Lower bounds from spin-reflection positivity for a 12-site piece of the square lattice in the Hubbard model

The sites, with one orbital each, lie on a square grid:

     1
 2   3   4   5   6
         7   8   9  10
                11  12

The 14 nearest-neighbour bonds are 2–3–4–5–6, 7–8–9–10, 11–12, 1–3, 4–7, 5–8, 6–9, 9–11 and 10–12. The Hamiltonian is H = −t Σ hᵢⱼ + U Σ nᵢ↑nᵢ↓, where hᵢⱼ = Σσ (c†ᵢσ cⱼσ + h.c.) hops along a bond. Here t = 1 and U = 4, so energies are in units of t.

E(M) is the lowest energy of this finite lattice model with 12 electrons and Sᶻ = M, that is, with total spin at least M. We certify these energies and the spin gap.

Bounds are rounded outwards (lower ones down, upper ones up), unless marked ≈. Differences and percentages come from the printed numbers.

Sites 1, 2, 4, 6, 8, 10 and 11 form one sublattice, against five in the other, and we start from half the difference, M = 1. Exchange particles and holes for the down spins, with a sign on one sublattice. A state becomes a 792×792 matrix W, indexed by the occupations a of seven up electrons and b of seven down holes. H acts as L(W) = TW + WT + D∘W, where T is the spinless hopping, ∘ multiplies entries, and D(a, b) = 28 − 4a·b. The cross term is minus a Gram matrix.

Replacing a Hermitian W by |W| can't raise that term and changes no other, so some lowest state has W₀ ⪰ 0 (Lieb). If W ≻ 0 and L(W) ⪰ eW, then E(1) tr(W₀W) = tr(W₀L(W)) ≥ e tr(W₀W). This matrix form of Barta's bound needs only 792×792 factorizations for 627,264 amplitudes. The one-electron levels are ±2.6677, ±2.0129, ±1.4635, ±0.7598, ±0.3349 and 0 (twice). W = 1 has L(W) = 2T, so the lowest seven give e ≈ 2×(−7.2388) = −14.4776. The best determinant found gives −6.08472 and a converged Lanczos vector −6.97600. Errors below are measured from the latter, as shares of the correlation energy between the two, 0.89128.

The matrix exp(−βT) is a projected spin-density-wave state, and multiplying its entries by exp(−gD), a Gutzwiller factor, keeps it positive. With tr W² = 1 and δ = 10⁻⁷ added to the diagonal, the largest e and the Rayleigh quotient bracket E(1) (a dash is below −100):

β | g = 0 | g = 0.05 | g = 0.1 | g = 0.2 | g = 0.3
0.3 | [−8.9, −5.5] | [−9.6, −5.0] | [−10.2, −4.4] | [−11.3, −3.3] | [−12.2, −2.3]
0.5 | [−26, −6.21] | [−8.7, −6.20] | [−8.6, −5.8] | [−10.0, −4.7] | [−11.1, −3.5]
0.7 | [−79, −6.00] | [−19, −6.43] | [−7.97, −6.46] | [−9.1, −5.6] | [−10.4, −4.4]
1.5 | [–, −4.6] | [−49, −5.7] | [−18, −6.44] | [−9.3, −6.59] | [−9.7, −5.6]
3 | [–, −3.8] | [−64, −5.1] | [−29, −5.99] | [−15.9, −6.52] | [−13.2, −5.8]
10 | [–, −3.4] | [–, −4.7] | [−95, −5.7] | [−77, −6.35] | [−66, −5.7]

The best lower bound here, at β = 0.7 and g = 0.1, errs by 112%, and the best upper bound, at β = 1.5 and g = 0.2, by 43%. Lanczos vectors grown from W = 1 needn't be positive, so δ is tuned for their lower bounds.

steps | least eigenvalue of W | δ | E(1) ≥ | error | E(1) ≤ | error
4 | −0.02 | 0.03 | −9.10 | 238% | −6.030 | 106%
8 | −0.005 | 0.03 | −8.53 | 174% | −6.746 | 26%
12 | −0.008 | 0.1 | −11.12 | 465% | −6.888 | 9.9%
16 | −0.007 | 0.03 | −11.70 | 530% | −6.950 | 2.9%
24 | −4×10⁻⁴ | 0.01 | −10.09 | 349% | −6.97544 | 0.063%
32 | 5×10⁻⁷ | 10⁻⁴ | −7.49 | 58% | −6.97598 | 0.0022%

After 118 Lanczos steps, W's eigenvalues begin 0.697, 0.298, 0.256, 0.184 and 0.172. With δ = 10⁻⁹ it proves −6.97601 ≤ E(1) ≤ −6.97600, in 4.5 s. Other sectors go the same way.

M | size of W | free electrons | E(M) ≥ | E(M) ≤ | E(M) − E(M − 1)
0 | 924 | −14.4776 | −6.9761 | −6.9760 | –
1 | 792 | −14.4776 | −6.9761 | −6.9760 | [−0.0001, 0.0001]
2 | 495 | −13.8078 | −6.5851 | −6.5850 | [0.3909, 0.3911]
3 | 220 | −12.2882 | −5.8565 | −5.8564 | [0.7285, 0.7287]
4 | 66 | −9.3612 | −4.4866 | −4.4865 | [1.3698, 1.3700]
5 | 12 | −5.3354 | −2.5712 | −2.5711 | [1.9153, 1.9155]
6 | 1 | 0.0000 | 0.0000 | 0.0000 | [2.5711, 2.5712]

So E(1) belongs to a triplet, no state lies more than 0.0001 below it, and the lowest state of higher spin is 0.3909 to 0.3911 above it, against 0.6698 for free electrons.